The magnetization curve of a spin-(½, ½, 1, ½) Heisenberg strip with four sites, one triangle, one square and one pendant spin per cell

Each cell n ∈ ℤ has spins aₙ, bₙ, cₙ and dₙ of lengths ½, ½, 1 and ½ (ħ = 1), and

H = H₀ − h Sᶻ_total, with H₀ = Σₙ [aₙ·bₙ + aₙ·dₙ + aₙ·aₙ₊₁ + bₙ·cₙ + bₙ·aₙ₊₁ + dₙ·bₙ₊₁].

Bound M, the ground state's Sᶻ per cell, for h ≥ 0.

Bounds on energies, M and h are rounded outwards (lower ones down, upper ones up). Widths come from the printed bounds.

Let e(h) be the ground-state energy per cell. At h = 2.4, the translates of

K = 0.6 a₁·b₁ + 0.4 a₂·b₂ + a₁·d₁ + a₁·a₂ + b₁·c₁ + b₁·a₂ + d₁·b₂ − 1.1 aᶻ₁ − 1.3 aᶻ₂ − 1.8 bᶻ₁ − 0.6 bᶻ₂ − 2.4 cᶻ₁ − 2.4 dᶻ₁

add up to H. The lowest sectors of K begin at −4.766 for total Sᶻ = ½ (25 states), −5.0713 for 3/2 (16), −4.993 for 5/2 (6) and −4.25 for 7/2 (1). So e(2.4) ≥ −5.072.

Below, L ≤ e comes in the same way from clusters of up to nine spins, with the best added operator that cancels between translates. These are separate certificates, which are not printed, and L(2.4) = −4.969 improves on the bound from K. A matrix-product state with ⟨H₀⟩ ≤ ε and magnetization m (both rounded safely) gives e ≤ U = ε − hm, rounded up. Reversing all spins shows that M ≥ 0 for h > 0. A ground state at h is a trial state at h′, so (h′ − h)M ≤ U(h) − L(h′), and the best h′ on each side gives the last column. A cluster certificate proves M = 2.5 for h > 3.607.

h | ε | m | U | L | proved M
0 | −2.1302 | 0 | −2.1302 | −2.208 | within ±0.64
0.3 | −2.1113 | 0.5 | −2.2613 | −2.321 | 0.17 to 1.03
0.6 | −1.9115 | 1.0072 | −2.5158 | −2.569 | 0.64 to 1.19
0.9 | −1.84 | 1.1032 | −2.8328 | −2.886 | 0.87 to 1.30
1.2 | −1.7295 | 1.2075 | −3.1785 | −3.227 | 1.01 to 1.44
1.5 | −1.3341 | 1.5 | −3.5841 | −3.609 | 1.19 to 1.54
1.8 | −1.3341 | 1.5 | −4.0341 | −4.054 | 1.41 to 1.56
2.1 | −1.3341 | 1.5 | −4.4841 | −4.507 | 1.45 to 1.62
2.4 | −1.3341 | 1.5 | −4.9341 | −4.969 | 1.47 to 1.76
2.7 | −0.6981 | 1.7384 | −5.3917 | −5.461 | 1.48 to 2.03
3 | 0.0367 | 2 | −5.9633 | −6.018 | 1.67 to 2.15
3.3 | 0.5045 | 2.1469 | −6.5802 | −6.609 | 1.87 to 2.25
3.6 | 1.5204 | 2.4363 | −7.2502 | −7.2523 | 2.13 to 2.4994
3.9 | 1.75 | 2.5 | −8 | −8 | 2.5

The trial energy −1.3341 − 1.5h exceeds L(1.5) by at most 0.0249 and L(2.7) by at most 0.0769, so 1.5 − 0.0249/(h − 1.5) ≤ M ≤ 1.5 + 0.0769/(2.7 − h) in between. For 1.725 ≤ h ≤ 2.175, this keeps M within 1.38 to 1.65, where 3/2 is 3/5 of saturation. The trial state at h = 1.5 has, averaged over n, ⟨aᶻₙ⟩ = 0.395, ⟨bᶻₙ⟩ = −0.270, ⟨cᶻₙ⟩ = 0.933, ⟨dᶻₙ⟩ = 0.441, ⟨aₙ·bₙ⟩ = −0.331, ⟨aₙ·dₙ⟩ = 0.140, ⟨aₙ·aₙ₊₁⟩ = 0.169, ⟨bₙ·cₙ⟩ = −0.621, ⟨bₙ·aₙ₊₁⟩ = −0.323 and ⟨dₙ·bₙ₊₁⟩ = −0.368.

At h = 2.1, the rows 1.5 and 2.4 give (−3.609 + 4.4841)/0.6 ≤ M ≤ (−4.4841 + 4.969)/0.3. That interval depends on the cluster (a run of sites in the order a₁, b₁, c₁, d₁, a₂, …) as follows.

best of up to three clusters of each length, by the sum of both L | L(1.5) | L(2.4) | M(2.1) | width, as a part of saturation | time
d₁…a₃ | −3.697 | −5.044 | 1.31 to 1.87 | 22% | 0.2 s
d₁…b₃ | −3.687 | −5.025 | 1.32 to 1.81 | 20% | 0.3 s
b₁…a₃ | −3.678 | −5.022 | 1.34 to 1.80 | 18% | 1 s
first table (up to 9 spins) | −3.609 | −4.969 | 1.45 to 1.62 | 6.8% | 7 s

The rounded table can't prove an exactly flat plateau, but it limits how wide one can be. A state of magnetization M has ⟨H₀⟩ ≥ L + hM for every row of the first table. To be a ground state it must lie at or below every trial energy, which is possible only between the fields listed here for chosen values of M.

M | ⟨H₀⟩ ≥ | lowest h | highest h
1/2 | −2.171 | 0 | (−1.9115 + 2.171)/(1.0072 − 0.5) ≤ 0.52
3/2 | −1.354 | (−1.354 + 1.7295)/(1.5 − 1.2075) ≥ 1.28 | (−0.6981 + 1.354)/(1.7384 − 1.5) ≤ 2.76